The transverse-field Ising model on a 15-site fragment of the face-centred cubic lattice, at Γ = 3

With Pauli matrices on 15 sites, H = C − Γ Σ Xᵢ and C = Σ J ZᵢZⱼ over 26 bonds:
J = 1 on 1–3, 1–4, 2–5, 2–6, 3–4, 3–7, 4–7, 4–8, 5–6, 5–8, 5–9, 6–9, 7–8, 7–10, 7–11, 8–9, 8–11, 8–12, 9–12, 9–13, 10–11, 10–14, 11–14, 12–13, 12–15, 13–15
Bound the lowest energy E₀.

Bounds are rounded outwards (lower ones down, upper ones up), and the values g(b) are rounded down before they are summed. Errors come from the printed bounds.

C is least, −14, in 2 configurations, such as {3,4,5,6,10,11,12,13} down, which frustrates 3–4, 5–6, 7–8, 8–9, 10–11, 12–13. So −14 − 15×3 = −59 ≤ E₀ ≤ −45, the energy with every X = 1. Give each site half of its bonds' energy, of size at most ½Σ|J|. Xᵢ anticommutes with that, so E₀ ≥ −4×√(3² + 1²) − 4×√(3² + 1.5²) − 4×√(3² + 2²) − 2×√(3² + 2.5²) − √(3² + 3²) ≥ −52.541.

No off-diagonal element is positive, so E₀ ≥ min Hψ/ψ over configurations, for any ψ > 0 (Barta). Take ψ = r^(C/2) with r = 0.868. If flipping site i raises C by 2bᵢ, then Hψ/ψ = Σ g(bᵢ) with g(b) = −b/2 − 3×0.868ᵇ, which is at least −4.284 at b = 6, −3.979 at 5, −3.703 at 4, −3.462 at 3, −3.261 at 2, −3.104 at 1, −3 at 0, −2.957 at −1, −2.982 at −2, −3.088 at −3, −3.285 at −4, −3.589 at −5, −4.015 at −6. The worst configuration at 8 of the 20 values of C:
C | configurations | down spins of the worst | Hψ/ψ
−14 | 2 | {3,4,5,6,10,11,12,13} | 2g(3) + 9g(2) + 4g(1) ≥ −48.689
−12 | 52 | {1,6,7,8,13,14} | g(4) + 3g(3) + 4g(2) + 3g(1) + 4g(0) ≥ −48.445
−10 | 450 | {3,4,5,6,8,10,11,12,13} | 2g(5) + 4g(2) + 4g(1) + 4g(0) + g(−2) ≥ −48.4
−2 | 5290 | {3,4,5,10,11} | g(4) + g(3) + 4g(2) + 2g(1) + 2g(0) + g(−1) + g(−2) + 2g(−3) + g(−4) ≥ −47.817
6 | 2190 | {3,4,10,11} | g(3) + 4g(2) + 2g(1) + 3g(−2) + 2g(−3) + 2g(−4) + g(−5) ≥ −47.995
12 | 432 | {1,2,10} | g(3) + 2g(2) + g(0) + 2g(−1) + 4g(−2) + 2g(−3) + g(−4) + g(−5) + g(−6) ≥ −47.891
22 | 8 | {1} | g(2) + g(−1) + 4g(−2) + 3g(−3) + 3g(−4) + 2g(−5) + g(−6) ≥ −48.458
26 | 2 | {} | 4g(−2) + 4g(−3) + 4g(−4) + 2g(−5) + g(−6) ≥ −48.613
The other 12 values of C give at least −48.303, so Barta's bound is E₀ ≥ −48.689.

The eigenvector certifies −46.80361 ≤ E₀ ≤ −46.80360. It has mean X ≈ 0.97, and weight ≈ 0.00051 on the 2 minima of C. Optimized Barta and Rayleigh bounds, with sizes counted after symmetry, and errors from that upper end relative to the 1.8036 that it gains below −45:
  log ψ ∝ C (1 parameter): −48.669 (103%) and −46.782 (1.2%)
  a weight per bond (7 parameters): −48.174 (76%) and −46.786 (0.98%)
  + ZᵢZⱼ at distance 2 (16 parameters, 0.5 s): −47.053 (14%) and −46.80285 (0.042%)
  + all ZᵢZⱼ (26 parameters, 0.7 s): −46.957 (8.5%) and −46.80339 (0.012%)
  + any function of each bᵢ (36 parameters, 2 s): −46.841 (2.1%) and −46.80359 (<0.01%)
Minimizing ⟨H⟩ subject only to ⟨O†O⟩ ≥ 0 needs no enumeration. It gives −46.855 (2.8%; 83 moments) with O spanned by 1 and single Paulis, −46.855 (2.8%; 197 moments) with bond ZZ too and −46.80412 (0.029%; 1384 moments, 4 s) with all bond strings.

The two simple lower bounds at other fields, each retuned, with wC shared out among the sites and the rest bounded by C's minimum:
Γ | w | anticommutation ≥ | r | Barta ≥ | E₀ ≤
0.25 | 0.1 | −17.23 | 0.546 | −15.30 | −14.28
1 | 0.35 | −26.85 | 0.729 | −22.48 | −19.41
10 | 1 | −152.50 | 0.9534 | −151.28 | −150.60